Diffusion coefficient of a two-lane exclusion process

Each site of an infinite chain is a rung, with no particle (0), one in the upper (U) or lower (L) lane, or both (2). Strings of adjacent sites change at these rates:
U0 ⇌ 0U: 4 both ways
UL ⇌ 02: 2 both ways
20 ⇌ LU: 2 both ways
2L ⇌ L2: 1 both ways
U ⇌ L: 1/2 forward, 2 back
In equilibrium the sites are independent, and 0, U, L, 2 have probabilities 2/9, 4/9, 1/9, 2/9. Particles are conserved, so there is no gap: if nothing else is conserved, hydrodynamics predicts that a wave of small wave number k relaxes at the rate Dk². Bound the Green–Kubo coefficient D.

Bounds are rounded outwards (lower ones down, upper ones up). Percentages come from the printed bounds, and the one after “at least” is rounded down.

The density is 1, and the particle number's variance per site is χ = 4/9. By the Varadhan–Spohn formula, Dχ is the infimum of ΣPc(d + δG)². The sum is over the forward moves, of probability P, rate c and particle displacement d, and δG is the change in any weighted count G of local patterns. G = 0 gives Dχ ≤ (8/81)(4) + (4/81)(2) + (4/81)(2) + (2/81) = 50/81, so D ≤ 25/18.

Upper bounds. Let N count a pattern, with * for any site. Scaling one count optimally removes b²/A, where b = ΣPc·d·δG and A = ΣPc·δG². For G = N(2U) − N(U2), the flux Pc splits by (d, δG), apart from (0, 0), as (0, −1): 28/729, (0, 1): 28/729, (1, −2): 128/6561, (1, −1): 352/2187, (1, 0): 2306/6561, (1, 1): 176/2187, (1, 2): 32/6561. The distinct gains from a pattern of up to 2 sites that contains no 0, alone or less its mirror image:
G | b | A | D ≤
N(UL) | 8/729 | 2098/6561 | 1.389
N(U2) | 40/729 | 1276/6561 | 1.355
N(L2) | −4/243 | 656/6561 | 1.383
N(LU) − N(UL) | −16/729 | 2272/6561 | 1.386
N(2U) − N(U2) | −80/729 | 2728/6561 | 1.324
N(2L) − N(L2) | 8/243 | 16/81 | 1.377
Together, N(2U) − N(U2), N(LU) − N(UL) and N(2L) − N(L2) have A = [[2728,−664,−840], [−664,2272,984], [−840,984,1296]]/6561 and b = (−80/729, −16/729, 8/243). The weights −A⁻¹b = (0.268, 0.207, −0.150) remove b·A⁻¹b, and give D ≤ 1.302.

Lower bounds. Take other reversible rates a, of either sign, on the same moves, such that forward minus backward rates in a window equal h(window less its last site) − h(window less its first). Then ΣPa·δG = 0 for every G, and Cauchy–Schwarz gives Dχ ≥ (ΣPad)²/Σ(Pa²/c).
With each rule padded to 2 sites (an odd extra site goes on the right), take a = 1 for U0→0U, 1 for UL→02, 1 for 20→LU, 1 for 2L→L2, and otherwise 0. Then h = [U] + [2], where brackets test a pattern. So Dχ ≥ (2/9)²/(8/81), and D ≥ 9/8.
With each rule padded to 3 sites (an odd extra site goes on the right), take a = 49 for U00→0U0, 49 for U0U→0UU, 49 for U0L→0UL, 49 for U02→0U2, 44 for UL0→020, 44 for ULU→02U, 44 for ULL→02L, 44 for UL2→022, 44 for 200→LU0, 44 for 20U→LUU, 44 for 20L→LUL, 44 for 202→LU2, 24 for 2L0→L20, 24 for 2LU→L2U, 24 for 2LL→L2L, 24 for 2L2→L22, 1 for 0UU→0LU, 1 for 0UL→0LL, 5 for 0U2→0L2, −1 for UU0→UL0, 4 for UU2→UL2, −1 for LU0→LL0, 4 for LU2→LL2, −5 for 2U0→2L0, −4 for 2UU→2LU, −4 for 2UL→2LL, and otherwise 0. Then h = 49[U*] − [UU] − [UL] − 5[U2] + 4[LU] + 4[LL] + 20[L2] + 44[2*]. So Dχ ≥ (88/9)²/(4726/27), and D ≥ 1.228.

Optimizing over all patterns, or all such rates, within a window:
sites | independent choices of a | D ≥ | D ≤ | seconds
2 | 1 | 1.125 | 1.302 | <0.01
3 | 3 | 1.228 | 1.284 | 0.02
4 | 15 | 1.247 | 1.280 | 0.7
5 | 59 | 1.266 | – | 1

So 1.266 ≤ D ≤ 1.280, a width of 1.1% of the upper bound. The uncorrelated estimate G = 0 is too high by at least 8.5%. With the same rates at other densities (a on 4 sites, G on 3):
density | bound from G = 0 | D ≥ | D ≤
49/209 | 2.841 | 2.778 | 2.798
19/35 | 2.284 | 2.155 | 2.194
51/35 | 0.6622 | 0.5921 | 0.6059
369/209 | 0.3507 | 0.3279 | 0.3316